Density-matrix conditions for a nine-site piece of the triangular lattice in the Hubbard model

The sites, with one orbital each, lie on a triangular grid:

   1   2   3
 4   5       6   7
           8   9

The 12 nearest-neighbour bonds are 1–2–3, 4–5, 6–7, 8–9, 1–4, 1–5, 2–5, 3–6, 6–8, 6–9 and 7–9. The Hamiltonian is H = −t Σ hᵢⱼ + U Σ nᵢ↑nᵢ↓, where hᵢⱼ = Σσ (c†ᵢσ cⱼσ + h.c.) hops along a bond. Here t = 1 and U = 4, so energies are in units of t.

We bound E₀, the lowest energy of this finite lattice model with seven electrons and any spin, by minimizing ⟨H⟩ under conditions that every two-electron density matrix obeys. The dual solutions are verified in interval arithmetic.

Bounds are rounded outwards (lower ones down, upper ones up). Gaps, gains and their percentages come from the printed numbers.

The one-electron levels are −2.775, −2.562, −0.814, 0, 0.360, 1, 1.228, 1.562 and 2, so seven free electrons leave an open shell, with one in the orbital at 0. The best determinant found gives E₀ ≤ −7.810 and a Lanczos vector of spin 1/2 over 10,584 determinants gives E₀ ≤ −8.835, a correlation energy of 1.025.

Averaged over spin rotations and the four permutations of the sites that preserve H, the one- and two-electron density matrices have 840 distinct entries, which fix ⟨H⟩ and are tied by ⟨Σnᵢ⟩ = 7 and ⟨c†c(Σnᵢ − 7)⟩ = 0. Condition D asks for ⟨A†A⟩ ≥ 0 for every combination A of products cc, which gives blocks of 45 singlet and 36 triplet pairs. Alone, it lets all 21 electron pairs take the ground state of two electrons with the one-body terms divided by 6. That energy is at least −0.8918 for a singlet and −0.8894 for a triplet, so E₀ ≥ 21×(−0.8918) = −18.7278. This puts 4.50 electrons in one orbital.

Q does the same for c†c†, and G for c†c less a constant, with 81 charge and 81 spin operators. T1 and T2 ask for ⟨A†A + AA†⟩ ≥ 0 with A made of ccc or of c†cc, in which three-electron terms cancel; T2 has 729 spin-½ and 324 spin-3/2 operators. Symmetry splits the blocks further.

conditions | largest block | seconds | E₀ ≥ | gap/correlation energy
DQ | 30 | 0.6 | −10.542 | 167%
DG | 51 | 1 | −9.262 | 42%
DQG | 51 | 0.9 | −9.178 | 33%
DQG + T1 | 126 | 3.3 | −9.020 | 18%
DQG + T2 terms within a bond | 52 | 1.3 | −9.160 | 32%
DQG + T2 terms on any two sites | 139 | 2.1 | −9.076 | 24%
DQG + T1 + T2 | 385 | 34 | −8.891 | 5.5%
DQG at Sᶻ = ½, without the spin average | 101 | 9.5 | −9.095 | 25%

The optima found violate the missing conditions by these lowest eigenvalues, for A with a unit vector of coefficients over distinct products of spin orbitals.

optimum | Q (singlet, triplet) | G (charge, spin) | T1 (spin ½, 3/2) | T2 (spin ½, 3/2)
D | −2.5, −2.5 | −8.3, −11 | −2.5, −2.5 | −11, −11
DQ | imposed | −0.26, −0.34 | −0.10, −0.053 | −0.39, −0.36
DG | −0.061, ≥ 0 | imposed | −0.078, −0.021 | −0.089, −0.033
DQG | imposed | imposed | −0.032, −0.019 | −0.047, −0.035
DQG + T1 | imposed | imposed | imposed | −0.024, −0.025

A most violated T2 operator at the DQG optimum has 0.1%, 59.6% and 40.3% of its weight on one, two and three sites. Of the 0.287 that T1 and T2 gain together, T1 alone brings 55% and T2 within bonds 6%. Taking one block out of DQG lowers its unrounded bound by 0.458 for D's singlets, 0.391 for G's spin block, 0.085 for Q's singlets, 0.042 for G's charge block and 0.013 for D's triplets, and by under 0.001 for Q's triplets. Some of the uncertified optimal moments compare with the symmetry-averaged trial state's as follows.

moment | DQ | DQG | all five | trial state
⟨n₁⟩ | 0.690 | 0.667 | 0.659 | 0.657
⟨n₂⟩ | 0.855 | 0.848 | 0.864 | 0.874
⟨n₃⟩ | 0.885 | 0.895 | 0.914 | 0.921
⟨n₄⟩ | 0.780 | 0.776 | 0.767 | 0.765
⟨n₆⟩ | 0.751 | 0.736 | 0.708 | 0.697
⟨n₁↑n₁↓⟩ | 0.009 | 0.041 | 0.048 | 0.050
⟨n₂↑n₂↓⟩ | 0.033 | 0.062 | 0.079 | 0.084
⟨n₃↑n₃↓⟩ | 0.042 | 0.059 | 0.074 | 0.078
⟨n₄↑n₄↓⟩ | 0.013 | 0.039 | 0.048 | 0.051
⟨n₆↑n₆↓⟩ | 0.015 | 0.051 | 0.063 | 0.065
⟨h₁₂⟩ | 0.673 | 0.717 | 0.693 | 0.680
⟨h₁₄⟩ | 1.023 | 0.978 | 1.003 | 1.018
⟨h₁₅⟩ | 1.222 | 1.190 | 1.209 | 1.219
⟨h₂₃⟩ | 1.306 | 1.115 | 1.179 | 1.206
⟨h₃₆⟩ | 0.800 | 0.759 | 0.734 | 0.698
⟨S₁·S₂⟩ | −0.140 | −0.100 | −0.082 | −0.077
⟨S₁·S₄⟩ | −0.320 | −0.175 | −0.164 | −0.165
⟨S₁·S₅⟩ | −0.439 | −0.219 | −0.213 | −0.213
⟨S₂·S₃⟩ | −0.589 | −0.337 | −0.369 | −0.391
natural occupation 3 | 1.848 | 1.639 | 1.694 | 1.721
natural occupation 4 | 0.843 | 0.944 | 0.986 | 1.000
natural occupation 5 | 0.152 | 0.287 | 0.264 | 0.254

As the electron number N varies, the first three rungs give these lower bounds.

N | best determinant | trial spin | E₀ ≤ | DQ | DG | DQG | last gap/correlation energy
3 | −7.172 | 1/2 | −7.465 | −7.619 | −7.543 | −7.481 | 5.5%
4 | −8.7396 | 0 | −9.3440 | −9.779 | −9.3539 | −9.3507 | 1.1%
5 | −9.003 | 1/2 | −9.728 | −10.592 | −9.867 | −9.835 | 15%
6 | −8.454 | 0 | −9.394 | −10.751 | −9.738 | −9.663 | 29%
7 | −7.810 | 1/2 | −8.835 | −10.542 | −9.262 | −9.178 | 33%
8 | −6.235 | 0 | −7.245 | −9.443 | −7.972 | −7.888 | 64%
9 | −4.531 | 1/2 | −5.270 | −7.523 | −6.075 | −5.879 | 82%